Diffusion coefficient of an exclusion process with longer or concerted jumps

Each site of an infinite chain is empty (0) or holds a particle (1). Strings of adjacent sites change at these rates:
0100 ⇌ 0010: 4 both ways
0101 ⇌ 0011: 2 both ways
1100 ⇌ 1010: 2 both ways
1000 ⇌ 0001: 1 both ways
1100 ⇌ 0011: 1 both ways
In equilibrium the sites are independent, and 0, 1 have probabilities 1/2, 1/2. Particles are conserved, so there is no gap: if nothing else is conserved, hydrodynamics predicts that a wave of small wave number k relaxes at the rate Dk². Bound the Green–Kubo coefficient D.

Bounds are rounded outwards (lower ones down, upper ones up). Percentages come from the printed bounds, and the one after “at least” is rounded down.

The density is 1/2, and the particle number's variance per site is χ = 1/4. By the Varadhan–Spohn formula, Dχ is the infimum of ΣPc(d + δG)². The sum is over the forward moves, of probability P, rate c and particle displacement d, and δG is the change in any weighted count G of local patterns. G = 0 gives Dχ ≤ (1/16)(4) + (1/16)(2) + (1/16)(2) + (1/16)(9) + (1/16)(16) = 33/16, so D ≤ 33/4.

Upper bounds. Let N count a pattern, with * for any site. Scaling one count optimally removes b²/A, where b = ΣPc·d·δG and A = ΣPc·δG². For G = N(1*11) − N(11*1), the flux Pc splits by (d, δG) as (1, −1): 9/64, (1, 0): 15/64, (1, 1): 7/64, (1, 2): 1/64, (3, −2): 1/1024, (3, −1): 3/256, (3, 0): 19/512, (3, 1): 3/256, (3, 2): 1/1024, (4, −2): 1/256, (4, −1): 3/128, (4, 0): 9/256. The distinct gains from a pattern of up to 4 sites that contains no 0, alone or less its mirror image:
G | b | A | D ≤
N(1*11) | −1/16 | 31/128 | 8.186
N(1*11) − N(11*1) | −1/8 | 49/128 | 8.087

Lower bounds. Take other reversible rates a, of either sign, on the same moves, such that forward minus backward rates in a window equal h(window less its last site) − h(window less its first). Then ΣPa·δG = 0 for every G, and Cauchy–Schwarz gives Dχ ≥ (ΣPad)²/Σ(Pa²/c).
With each rule padded to 4 sites, take a = 10 for 0100→0010, 2 for 0101→0011, 2 for 1100→1010, 5 for 1000→0001, 6 for 1100→0011. Then h = 5[**1] + 15[*1*] − 7[*11] + 5[1**] + 3[1*1] − 7[11*] − [111], where brackets test a pattern. So Dχ ≥ (53/16)²/(45/8), and D ≥ 7.802.
With each rule padded to 6 sites, take a = 13 for 001000→000100, 17 for 001001→000101, 17 for 101000→100100, 21 for 101001→100101, 4 for 001010→000110, 3 for 001011→000111, 6 for 101010→100110, 5 for 101011→100111, 4 for 011000→010100, 6 for 011001→010101, 3 for 111000→110100, 5 for 111001→110101, 11 for 010000→000010, 10 for 010001→000011, 10 for 110000→100010, 9 for 110001→100011, 11 for 011000→000110, 12 for 011001→000111, 12 for 111000→100110, 13 for 111001→100111. Then h = 11[***1*] − [***11] + 24[**1**] + 4[**1*1] − 10[**11*] − 3[**111] + 11[*1***] − 4[*1**1] + 2[*1*1*] + 6[*1*11] − 10[*11**] − 3[*111*] − 2[*1111] + [1***1] − 4[1**1*] + 4[1*1**] − 3[1*1*1] + 2[1*111] − [11***] + 6[11*1*] − 2[11*11] − 3[111**] + 2[111*1] − 2[1111*]. So Dχ ≥ (13/2)²/(1363/64), and D ≥ 7.935.

Optimizing over all patterns, or all such rates, within a window:
sites | independent choices of a | D ≥ | D ≤ | seconds
2 | – | – | 8.250 | <0.01
3 | – | – | 8.250 | <0.01
4 | 3 | 7.805 | 8.087 | 0.01
5 | – | – | 8.0817 | 0.03
6 | 6 | 7.938 | 8.0799 | 0.1
7 | – | – | 8.0787 | 0.6
8 | 18 | 8.052 | 8.0785 | 2
10 | 66 | 8.0729 | – | 1

So 8.0729 ≤ D ≤ 8.0785, a width of 0.069% of the upper bound. The uncorrelated estimate G = 0 is too high by at least 2.1%. With the same rates at other densities (a on 8 sites, G on 7):
density | bound from G = 0 | D ≥ | D ≤
1/10 | 12.33 | 12.29 | 12.31
1/4 | 11.07 | 10.92 | 10.96
3/4 | 4.563 | 4.463 | 4.472
9/10 | 1.930 | 1.908 | 1.910